Diamagnetism and the Landau bound combined

(a) A particle in the plane has H = Π² + V, where Π = p − A and ħ = 2m = 1. The field curl A is B = 9r/2 + 2, and V = r⁴/2 + r². Enclose its lowest energy E₀ over all angular momenta.
(b) As in (a), with V = r⁴ + r².
(c) As in (a), with V = 4r⁴ + r².

Bounds are rounded outwards (lower ones down, upper ones up). Gaps and percentages come from the rounded numbers as printed.

(a) As [Π₁, Π₂] = iB, Π² − B is a square. By the diamagnetic inequality also Π² ≥ div W − W² for any radial field W, with div W = W′ + W/r. Mixing them in shares θ and 1 − θ gives H ≥ U = V + θB + (1 − θ)(div W − W²).

θ = 1 has U = r⁴/2 + r² + 9r/2 + 2, and so E₀ ≥ 2.

θ = 0 with W = 4r/3 has
  U = r⁴/2 + r² + (8/3 − 16r²/9) = r⁴/2 − 7r²/9 + 8/3
  U − 7/3 = r⁴/2 − 7r²/9 + 1/3 = (1/2)(r² − 7/9)² + 5/162 ≥ 0
so E₀ ≥ 7/3 > 2.333.

θ = 2/3 with W = 3r + 1/4 has
  U = r⁴/2 + r² + (2/3)(9r/2 + 2) + (1/3)(−9r² − 3r/2 + 95/16 + 1/(4r)) = r⁴/2 − 2r² + 5r/2 + 53/16 + 1/(12r)
  r(U − 33/8) = r⁵/2 − 2r³ + 5r²/2 − 13r/16 + 1/12 = (r − 1)²[(52/53)(r − 53/208)² + r³/2 + r²/53] + (363/832)(r − 7/33)² ≥ 0
so E₀ ≥ 33/8 = 4.125.

Upper bound. Take A azimuthal, of size 3r²/2 + r. Radial states see the potential 11r⁴/4 + 3r³ + 2r². The state ψ = e^(−a²r²/2) has ⟨rⁿ⁺²⟩/⟨rⁿ⟩ = (n + 2)/(2a²) and ⟨r⟩ = √π/(2a), and kinetic energy a². So ⟨H⟩ = a² + 11/(2a⁴) + 9√π/(4a³) + 2/a², which has a minimum near a = 1.74, and a = 7/4 gives E₀ ≤ 49/16 + 1408/2401 + 144√π/343 + 32/49 < 5.047.

So 4.125 ≤ E₀ ≤ 5.047, a gap of 20% of ⟨Π²⟩ (4.57). Numerically (uncertified) E₀ ≈ 5.0184. On the same scale the lower bounds 2.000, 2.333 and 4.125 miss it by 66%, 59% and 20%, and the upper by 0.63%.

(b) θ = 1 has U = r⁴ + r² + 9r/2 + 2, and so E₀ ≥ 2.

θ = 0 with W = r²/4 + 3r/2 has
  U = r⁴ + r² + (−r⁴/16 − 3r³/4 − 9r²/4 + 3r/4 + 3) = 15r⁴/16 − 3r³/4 − 5r²/4 + 3r/4 + 3
  U − 21/8 = 15r⁴/16 − 3r³/4 − 5r²/4 + 3r/4 + 3/8 = r(r − 11/10)²(15r/16 + 21/16) + (161/320)(r − 5/6)² + r/2400 + 59/2304 ≥ 0
so E₀ ≥ 21/8 = 2.625.

θ = 2/3 with W = 13r/4 + 1/4 has
  U = r⁴ + r² + (2/3)(9r/2 + 2) + (1/3)(−169r²/16 − 13r/8 + 103/16 + 1/(4r)) = r⁴ − 121r²/48 + 59r/24 + 167/48 + 1/(12r)
  r(U − 38/9) = r⁵ − 121r³/48 + 59r²/24 − 107r/144 + 1/12 = (r − 3/4)²[(625/432)(r − 8/25)² + r³ + 23r²/432] + 5r³/54 + 67r²/864 ≥ 0
so E₀ ≥ 38/9 > 4.222.

Upper bound. Take A azimuthal, of size 3r²/2 + r. Radial states see the potential 13r⁴/4 + 3r³ + 2r². The state ψ = e^(−a²r²/2) has ⟨rⁿ⁺²⟩/⟨rⁿ⟩ = (n + 2)/(2a²) and ⟨r⟩ = √π/(2a), and kinetic energy a². So ⟨H⟩ = a² + 13/(2a⁴) + 9√π/(4a³) + 2/a², which has a minimum near a = 1.76, and a = 7/4 gives E₀ ≤ 49/16 + 1664/2401 + 144√π/343 + 32/49 < 5.153.

So 4.222 ≤ E₀ ≤ 5.153, a gap of 20% of ⟨Π²⟩ (4.59). Numerically (uncertified) E₀ ≈ 5.1226. On the same scale the lower bounds 2.000, 2.625 and 4.222 miss it by 68%, 54% and 20%, and the upper by 0.66%.

(c) θ = 1 has U = 4r⁴ + r² + 9r/2 + 2, and so E₀ ≥ 2.

θ = 0 with W = r²/2 + 2r has
  U = 4r⁴ + r² + (−r⁴/4 − 2r³ − 4r² + 3r/2 + 4) = 15r⁴/4 − 2r³ − 3r² + 3r/2 + 4
  U − 15/4 = 15r⁴/4 − 2r³ − 3r² + 3r/2 + 1/4 = r(r − 3/4)²(15r/4 + 29/8) + (21/64)(r − 23/28)² + 205/7168 ≥ 0
so E₀ ≥ 15/4 = 3.75.

θ = 2/3 with W = 4r + 1/5 has
  U = 4r⁴ + r² + (2/3)(9r/2 + 2) + (1/3)(−16r² − 8r/5 + 199/25 + 1/(5r)) = 4r⁴ − 13r²/3 + 37r/15 + 299/75 + 1/(15r)
  r(U − 334/75) = 4r⁵ − 13r³/3 + 37r²/15 − 7r/15 + 1/15 = (r − 1/2)²[(10/3)(r − 1/5)² + 4r³ + 2r²/3] + 1/30 ≥ 0
so E₀ ≥ 334/75 > 4.453.

Upper bound. Take A azimuthal, of size 3r²/2 + r. Radial states see the potential 25r⁴/4 + 3r³ + 2r². The state ψ = e^(−a²r²/2) has ⟨rⁿ⁺²⟩/⟨rⁿ⟩ = (n + 2)/(2a²) and ⟨r⟩ = √π/(2a), and kinetic energy a². So ⟨H⟩ = a² + 25/(2a⁴) + 9√π/(4a³) + 2/a², which has a minimum near a = 1.87, and a = 15/8 gives E₀ ≤ 225/64 + 2048/2025 + 128√π/375 + 128/225 < 5.701.

So 4.453 ≤ E₀ ≤ 5.701, a gap of 26% of ⟨Π²⟩ (4.73). Numerically (uncertified) E₀ ≈ 5.6577. On the same scale the lower bounds 2.000, 3.750 and 4.453 miss it by 77%, 40% and 25%, and the upper by 0.92%.